BH₄⁸⁺ as a regular pentagon: a lower bound from the local energy, built term by term

An electron moves around these fixed nuclei, with positions (x, y, z) in bohr:
  1: charge 5 at (0.023, 0, 0)
  2: charge 1 at (−0.388, 0.566, 0)
  3: charge 1 at (−1.054, 0.35, 0)
  4: charge 1 at (−1.054, −0.35, 0)
  5: charge 1 at (−0.388, −0.566, 0)
E is the ground-state energy. In atomic units, without the constant repulsion between the nuclei, H = −∇²/2 + V, where V is the sum over the nuclei of −(charge)/(distance from the nucleus). Write Δ for ∇².
A variational calculation with many Gaussians gives E ≈ −17.171 (computed). The task is to prove a lower bound without a basis set.

Terms that are alike share a coefficient, and are written as sums:
  Σ is over all the nuclei
  Σ_A is over nucleus 1
  Σ_B is over nuclei 2 and 5
  Σ_C is over nuclei 3 and 4
  Σ_K is over the pairs (1, 2) and (1, 5), 0.70 apart
  Σ_L is over the pairs (2, 3) and (5, 4), 0.70 apart
  Σ_M is over the pair (3, 4), 0.70 apart
Inside a sum, a is the electron's distance from the first nucleus and b from the second. So |∇a| = 1 and Δa = 2/a, and c = ∇a·∇b is the cosine of the angle between the directions to the two nuclei. Also r² = x² + y² + z².

The local energy of φ = exp(−S) is
  W = Hφ/φ = V + ΔS/2 − |∇S|²/2.
For any state ψ, integration by parts gives ⟨ψ|H − W|ψ⟩ = ∫|∇ψ − ψ∇φ/φ|²/2 ≥ 0, so E ≥ inf W (Barta's inequality). Here S must be finite inside the region. It may have cusps, but no kink across a surface, which would add a delta function to W. W is concave in the coefficients of S, so optimizing them is a convex problem with one constraint for each configuration, and only a few constraints are active. Adding a multiple of f to S changes W at the rate Δf/2 − ∇S·∇f. It can raise the best bound by at most its coefficient times the sum of these rates, weighted by the active constraints' Lagrange multipliers. Limits are for ε → 0⁺. Where W diverges, the constraint is that its leading coefficient is not negative, and the rates are those of that coefficient. The rates use the printed coefficients. Multipliers and optimized values are only computed. The multipliers add up to 1, apart from those where W diverges, and negligible ones are left out. “Proved” means that W ≥ the bound was verified for all configurations by interval arithmetic on boxes, with 1/r as a coordinate far away, and with each pole bounded through its coefficient. Proved bounds are rounded down, and the gaps and their percentages come from the bounds and E as printed.

Start with S = α Σ_A(a) + β Σ_B(a) + γ Σ_C(a), a product of orbitals on all the nuclei. W's poles at the nuclei must not be negative, so α ≥ 5, β ≥ 1 and γ ≥ 1. But far away all the ∇a are parallel, so |∇S|² tends to at least 81, and the best bound is only −81/2. S needs each cusp only near its own nucleus.

Each new term comes from a scan of simple ones, with additive constants sized from the variational calculation. Every candidate in turn is added, with all the coefficients roughly optimized, and one is picked by how close its bound comes to the computed E, with a penalty for a long formula. The other candidates shown are sampled afterwards, favouring those that gain, but leaving out any that beat it or nearly tie. Pairs of the candidates shown are tried too, though some may be skipped. A pair is kept only if it looks clearly better than those tried that include the term picked and have no tiny coefficient. The search also tries dropping a term that it added earlier, or changing any additive constant in it. These tries are reported only when they are adopted.

Round 1. About 300 candidates are tried for a term δf, including these:
  f = ln(10 Σ_A(exp(−2.5a)) + Σ_B(exp(−2.5a)) + Σ_C(exp(−2.5a))).
  f = Σ_K(ln(0.2 + (a − b)²)), Δf = Σ_K(4(a − b)/(a(0.2 + (a − b)²)) − 4(a − b)/(b(0.2 + (a − b)²)) + 4(1 − c)/(0.2 + (a − b)²) + 8(a − b)²(c − 1)/(0.2 + (a − b)²)²).
  f = Σ_L(a/(a + b)), Δf = Σ_L(2/(a(a + b)) − 2(2 + c)/(a + b)² − 2a/(b(a + b)²) + 4a(1 + c)/(a + b)³).
  f = Σ_K(a/(a + b)), Δf = Σ_K(2/(a(a + b)) − 2(2 + c)/(a + b)² − 2a/(b(a + b)²) + 4a(1 + c)/(a + b)³).
  f = Σ_L(ln(a + b)), Δf = Σ_L(2/(a(a + b)) + 2/(b(a + b)) − 2(1 + c)/(a + b)²).
With all the coefficients optimized again:
  f | best δ | bound
  ln(10 Σ_A(exp(−2.5a)) + Σ_B(exp(−2.5a)) + Σ_C(exp(−2.5a))) | −1.2 | −17.40
  Σ_K(ln(0.2 + (a − b)²)) | −0.40 | −22.20
  Σ_L(a/(a + b)) | no gain (meaning under about 1% of what is left to gain)
  Σ_K(a/(a + b)) | no gain
  Σ_L(ln(a + b)) | 2.8 | −23.53
Keep ln(10 Σ_A(exp(−2.5a)) + Σ_B(exp(−2.5a)) + Σ_C(exp(−2.5a))), so that S = α Σ_A(a) + β Σ_B(a) + γ Σ_C(a) + δ ln(10 Σ_A(exp(−2.5a)) + Σ_B(exp(−2.5a)) + Σ_C(exp(−2.5a))).
With δ = −1.22, γ = 0.05, β = −0.005 and α = 2.15, E ≥ −17.42 is proved, which leaves a gap of 0.25 to the computed E.
At the optimum, the active constraints are:
  (1) (−0.13, 0.07, 0.22), 0.28 from nucleus 1: multiplier 0.64
  (2) (0.16, 0, 0), 0.14 from nucleus 1: multiplier 0.36
  (3) (ε − 0.388, 0.566, 0), on nucleus 2: εW → β − 0.825δ − 1 (to three digits), multiplier 0.23

Round 2. About 300 candidates are tried for a term ηf, including these:
  f = Σ_K(ln(a + b)), Δf = Σ_K(2/(a(a + b)) + 2/(b(a + b)) − 2(1 + c)/(a + b)²).
  f = Σ_B(a²/(1 + a)), Δf = Σ_B(6/(1 + a) − 6a/(1 + a)² + 2a²/(1 + a)³).
  f = Σ_A(ln(1 + a)), Δf = Σ_A(2/(a(1 + a)) − 1/(1 + a)²).
  f = ln(Σ(1/(0.03 + a²))), for which, with m for the sum, ∇m = Σ((−2a/(0.03 + a²)²)∇a), Δm = Σ(8a²/(0.03 + a²)³ − 6/(0.03 + a²)²) and Δf = Δm/m − |∇m|²/m².
With all the coefficients optimized again:
  f | rates at (1), (2), (3) | weighted sum | best η | bound
  Σ_K(ln(a + b)) | −2.5, −4.7, 1.4 | −3.0 | −0.056 | −17.278
  Σ_B(a²/(1 + a)) | 1.80, −2.93, 0 | 0.097 | 0.64 | −17.355
  Σ_A(ln(1 + a)) | −1.3, 1.4, 0 | −0.33 | −0.39 | −17.340
  ln(Σ(1/(0.03 + a²))) | 9.9, −11, 0 | 2.4 | 0.0061 | −17.399
Keep Σ_K(ln(a + b)), so that S = α Σ_A(a) + β Σ_B(a) + γ Σ_C(a) + δ ln(10 Σ_A(exp(−2.5a)) + Σ_B(exp(−2.5a)) + Σ_C(exp(−2.5a))) + η Σ_K(ln(a + b)).
With η = −0.055, δ = −1.2, γ = 0.03, β = 0.103 and α = 2.292, E ≥ −17.281 is proved, which leaves a gap of 0.11.
At the optimum, the active constraints are:
  (1) (−0.17, 0, 0.39), 0.44 from nucleus 1: multiplier 0.45
  (2) (−0.05, 0.24, 0), 0.25 from nucleus 1: multiplier 0.37
  (3) (0.16, 0, 0), 0.14 from nucleus 1: multiplier 0.18
  (4) (0.023 + ε, 0, 0), on nucleus 1: εW → α − 2.39δ + 2.86η − 5 (to three digits), multiplier 1.1
  (5) (ε − 0.388, 0.566, 0), on nucleus 2: εW → β − 0.825δ + 1.43η − 1 (to three digits), multiplier 0.074

Round 3. About 300 candidates are tried for a term ζf, including these:
  f = Σ_C(a²/(0.3 + a)), Δf = Σ_C(6/(0.3 + a) − 6a/(0.3 + a)² + 2a²/(0.3 + a)³).
  f = z²/(0.05 + r²)², Δf = 2/(0.05 + r²)² − 28z²/(0.05 + r²)³ + 24r²z²/(0.05 + r²)⁴.
  f = Σ_C(ln(0.02 + a²)), Δf = Σ_C(6/(0.02 + a²) − 4a²/(0.02 + a²)²).
  f = ln(2 Σ_A(exp(−5a)) + Σ_B(exp(−5a)) + Σ_C(exp(−5a))).
  f = ln(Σ_A(exp(−5a)) + 0.5 Σ_B(exp(−5a)) + Σ_C(exp(−5a))).
With all the coefficients optimized again:
  f | rates at (1), (2), (3), (4), (5) | weighted sum | best ζ | bound
  Σ_C(a²/(0.3 + a)) | 1.68, 2.04, −8.16, 0, 0 | 0.042 | 0.39 | −17.267
  z²/(0.05 + r²)² | −1.0, 82, 170, 0, 0 | 60 | 0.00012 | −17.271
  Σ_C(ln(0.02 + a²)) | 1.43, 2.55, −14.5, 0, 0 | −1.0 | −0.016 | −17.268
  ln(2 Σ_A(exp(−5a)) + Σ_B(exp(−5a)) + Σ_C(exp(−5a))) | 14, 5.1, −9.0, −4.8, −4.6 | 0.95 | 0.042 | −17.251
  ln(Σ_A(exp(−5a)) + 0.5 Σ_B(exp(−5a)) + Σ_C(exp(−5a))) | 14, 5.2, −8.9, −4.8, −4.4 | 1.0 | 0.041 | −17.245
Keep ln(Σ_A(exp(−5a)) + 0.5 Σ_B(exp(−5a)) + Σ_C(exp(−5a))), so that S = α Σ_A(a) + β Σ_B(a) + γ Σ_C(a) + δ ln(10 Σ_A(exp(−2.5a)) + Σ_B(exp(−2.5a)) + Σ_C(exp(−2.5a))) + η Σ_K(ln(a + b)) + ζ ln(Σ_A(exp(−5a)) + 0.5 Σ_B(exp(−5a)) + Σ_C(exp(−5a))).
With ζ = 0.04, η = −0.057, δ = −1.41, γ = 0.024, β = 0.099 and α = 1.988, E ≥ −17.247 is proved, which leaves a gap of 0.076.
At the optimum, the active constraints are:
  (1) (−0.1, 0, 0.36), 0.38 from nucleus 1: multiplier 0.55
  (2) (0.01, 0.19, 0), 0.19 from nucleus 1: multiplier 0.27
  (3) (0.16, 0, 0), 0.14 from nucleus 1: multiplier 0.1
  (4) (−0.23, 0.37, 0), 0.25 from nucleus 2: multiplier 0.08
  (5) (0.023 + ε, 0, 0), on nucleus 1: εW → α − 2.39δ + 2.86η − 4.82ζ − 5 (to three digits), multiplier 1.2

Round 4. About 290 candidates are tried for a term κf, including these:
  f = Σ_L(ab/(a + b)), Δf = Σ_L(2a/(b(a + b)) + 2b/(a(a + b)) + 2c/(a + b) − 2a(2 + c)/(a + b)² − 2b(2 + c)/(a + b)² + 4ab(1 + c)/(a + b)³).
  f = Σ_L(ln(0.2 + (a − b)²)), Δf = Σ_L(4(a − b)/(a(0.2 + (a − b)²)) − 4(a − b)/(b(0.2 + (a − b)²)) + 4(1 − c)/(0.2 + (a − b)²) + 8(a − b)²(c − 1)/(0.2 + (a − b)²)²).
  f = Σ_B(ln(0.2 + a²)), Δf = Σ_B(6/(0.2 + a²) − 4a²/(0.2 + a²)²).
  f = ln(Σ(exp(−10a))), for which, with m for the sum, ∇m = Σ((−10 exp(−10a))∇a), Δm = Σ((100 − 20/a) exp(−10a)) and Δf = Δm/m − |∇m|²/m².
With all the coefficients optimized again:
  f | rates at (1), (2), (3), (4), (5) | weighted sum | best κ | bound
  Σ_L(ab/(a + b)) | −0.359, 1.04, −3.17, 3.93, 0 | 0.081 | 0.24 | −17.236
  Σ_L(ln(0.2 + (a − b)²)) | 4.9, −3.6, −8.4, −6.3, 0 | 0.38 | 0.034 | −17.237
  Σ_B(ln(0.2 + a²)) | −3.2, 4.8, −10, 13, 0 | −0.42 | −0.076 | −17.227
  ln(Σ(exp(−10a))) | 26, 0.18, −20, −48, −10 | −3.5 | −0.0026 | −17.239
Keep Σ_B(ln(0.2 + a²)), so that S = α Σ_A(a) + β Σ_B(a) + γ Σ_C(a) + δ ln(10 Σ_A(exp(−2.5a)) + Σ_B(exp(−2.5a)) + Σ_C(exp(−2.5a))) + η Σ_K(ln(a + b)) + ζ ln(Σ_A(exp(−5a)) + 0.5 Σ_B(exp(−5a)) + Σ_C(exp(−5a))) + κ Σ_B(ln(0.2 + a²)).
With κ = −0.08, ζ = 0.05, η = −0.044, δ = −1.58, γ = −0.009, β = 0.286 and α = 1.593, E ≥ −17.229 is proved, which leaves a gap of 0.058.
At the optimum, the active constraints are:
  (1) (0.016, 0.197, 0), 0.20 from nucleus 1: multiplier 0.36
  (2) (−0.16, 0, 0.3), 0.35 from nucleus 1: multiplier 0.36
  (3) (−0.16, 0.5, 0.3), 0.38 from nucleus 2: multiplier 0.16
  (4) (0.23, 0, 0), 0.21 from nucleus 1: multiplier 0.12
  (5) (0.023 + ε, 0, 0), on nucleus 1: εW → α − 2.39δ + 2.86η − 4.82ζ − 5 (to three digits), multiplier 1.2

Round 5. About 290 candidates are tried for a term νf, including these:
  f = ln(Σ_A(exp(−5a)) + 0.03 Σ_B(exp(−5a)) + Σ_C(exp(−5a))).
  f = Σ_K((a − b)⁴), Δf = Σ_K(8(a − b)³/a − 8(a − b)³/b + 24(1 − c)(a − b)²).
  f = Σ_C(ln(0.02 + a²)).
  f = Σ_M(ln(0.05 + ab)), Δf = Σ_M(2a/(b(0.05 + ab)) + 2b/(a(0.05 + ab)) + 2c/(0.05 + ab) − a²/(0.05 + ab)² − b²/(0.05 + ab)² − 2abc/(0.05 + ab)²).
  f = Σ_L((a − b)⁴), Δf = Σ_L(8(a − b)³/a − 8(a − b)³/b + 24(1 − c)(a − b)²).
With all the coefficients optimized again:
  f | rates at (1), (2), (3), (4), (5) | weighted sum | best ν | bound
  ln(Σ_A(exp(−5a)) + 0.03 Σ_B(exp(−5a)) + Σ_C(exp(−5a))) | −0.14, 11, 16, 2.5, −5.0 | 0.77 | 0.030 | −17.216
  Σ_K((a − b)⁴) | 0.061, 2.7, 0.77, −2.0, −2.7 | −2.4 | −0.0070 | −17.215
  Σ_C(ln(0.02 + a²)) | −1.1, 4.9, −3.6, −14, 0 | −0.89 | −0.012 | −17.221
  Σ_M(ln(0.05 + ab)) | −0.52, 2.4, −1.7, −6.9, 0 | −0.42 | −0.026 | −17.221
  Σ_L((a − b)⁴) | −1.05, 1.10, −0.0231, −0.929, 0 | −0.097 | no gain
Keep Σ_K((a − b)⁴), so that S = α Σ_A(a) + β Σ_B(a) + γ Σ_C(a) + δ ln(10 Σ_A(exp(−2.5a)) + Σ_B(exp(−2.5a)) + Σ_C(exp(−2.5a))) + η Σ_K(ln(a + b)) + ζ ln(Σ_A(exp(−5a)) + 0.5 Σ_B(exp(−5a)) + Σ_C(exp(−5a))) + κ Σ_B(ln(0.2 + a²)) + ν Σ_K((a − b)⁴).
With ν = −0.007, κ = −0.06, ζ = 0.04, η = −0.05, δ = −1.426, γ = −0.003, β = 0.2563 and α = 1.911, E ≥ −17.217 is proved, which leaves a gap of 0.046.
At the optimum, the active constraints are:
  (1) (−0.042, 0.132, 0), 0.15 from nucleus 1: multiplier 0.37
  (2) (−0.14, 0, 0.35), 0.39 from nucleus 1: multiplier 0.26
  (3) (0.218, 0, 0), 0.20 from nucleus 1: multiplier 0.23
  (4) (−0.21, 0.46, 0.33), 0.39 from nucleus 2: multiplier 0.1
  (5) (−0.41, 0.8, 0), 0.24 from nucleus 2: multiplier 0.04
  (6) (0.023 + ε, 0, 0), on nucleus 1: εW → α − 2.39δ + 2.86η − 4.82ζ − 2.74ν − 5 (to three digits), multiplier 0.41

Round 6. About 280 candidates are tried for a term τf, including these:
  f = ln(Σ_A(exp(−6a)) + Σ_B(exp(−6a)) + 5 Σ_C(exp(−6a))).
  f = Σ_L(1/(a + b)), Δf = Σ_L(−2/(a(a + b)²) − 2/(b(a + b)²) + 4(1 + c)/(a + b)³).
  f = Σ_K(ln(0.2 + ab)), Δf = Σ_K(2a/(b(0.2 + ab)) + 2b/(a(0.2 + ab)) + 2c/(0.2 + ab) − a²/(0.2 + ab)² − b²/(0.2 + ab)² − 2abc/(0.2 + ab)²).
  f = Σ_L(ln(0.05 + ab)), Δf = Σ_L(2a/(b(0.05 + ab)) + 2b/(a(0.05 + ab)) + 2c/(0.05 + ab) − a²/(0.05 + ab)² − b²/(0.05 + ab)² − 2abc/(0.05 + ab)²).
  f = ln(Σ(1/(1 + a))), for which, with m for the sum, ∇m = Σ((−1/(1 + a)²)∇a), Δm = Σ(2/(1 + a)³ − 2/(a(1 + a)²)) and Δf = Δm/m − |∇m|²/m².
  f = Σ_L(a/(a + b)).
With all the coefficients optimized again:
  f | rates at (1), (2), (3), (4), (5), (6) | weighted sum | best τ | bound
  ln(Σ_A(exp(−6a)) + Σ_B(exp(−6a)) + 5 Σ_C(exp(−6a))) | −6.98, 16.7, 2.24, 2.86, 6.76, −5.76 | 0.47 | 0.0042 | −17.214
  Σ_L(1/(a + b)) | −2.4, 0.82, 3.8, 1.2, 4.8, 0 | 0.51 | 0.013 | −17.210
  Σ_K(ln(0.2 + ab)) | 4.8, −9.8, −6.9, −8.8, −12, 7.0 | −0.85 | −0.0056 | −17.212
  Σ_L(ln(0.05 + ab)) | 9.9, −1.3, −14, −2.8, −14, 0 | −0.74 | −0.011 | −17.209
  ln(Σ(1/(1 + a))) | −1.14, 0.603, 1.42, 0.662, 1.28, −0.321 | 0.047 | 0.28 | −17.206
  Σ_L(a/(a + b)) | 0.790, −0.835, −0.146, −0.149, −1.57, 0 | −0.036 | −0.055 | −17.214
Keep ln(Σ(1/(1 + a))), so that S = α Σ_A(a) + β Σ_B(a) + γ Σ_C(a) + δ ln(10 Σ_A(exp(−2.5a)) + Σ_B(exp(−2.5a)) + Σ_C(exp(−2.5a))) + η Σ_K(ln(a + b)) + ζ ln(Σ_A(exp(−5a)) + 0.5 Σ_B(exp(−5a)) + Σ_C(exp(−5a))) + κ Σ_B(ln(0.2 + a²)) + ν Σ_K((a − b)⁴) + τ ln(Σ(1/(1 + a))).
With τ = 0.3, ν = −0.016, κ = −0.045, ζ = 0.03, η = −0.042, δ = −1.4, γ = 0.028, β = 0.243 and α = 1.974, E ≥ −17.208 is proved, which leaves a gap of 0.037.

In all, S = 1.974 Σ_A(a) + 0.243 Σ_B(a) + 0.028 Σ_C(a) − 1.4 ln(10 Σ_A(exp(−2.5a)) + Σ_B(exp(−2.5a)) + Σ_C(exp(−2.5a))) − 0.042 Σ_K(ln(a + b)) + 0.03 ln(Σ_A(exp(−5a)) + 0.5 Σ_B(exp(−5a)) + Σ_C(exp(−5a))) − 0.045 Σ_B(ln(0.2 + a²)) − 0.016 Σ_K((a − b)⁴) + 0.3 ln(Σ(1/(1 + a)))
gives E ≥ −17.208. The gap is 0.22% of the binding energy, −E.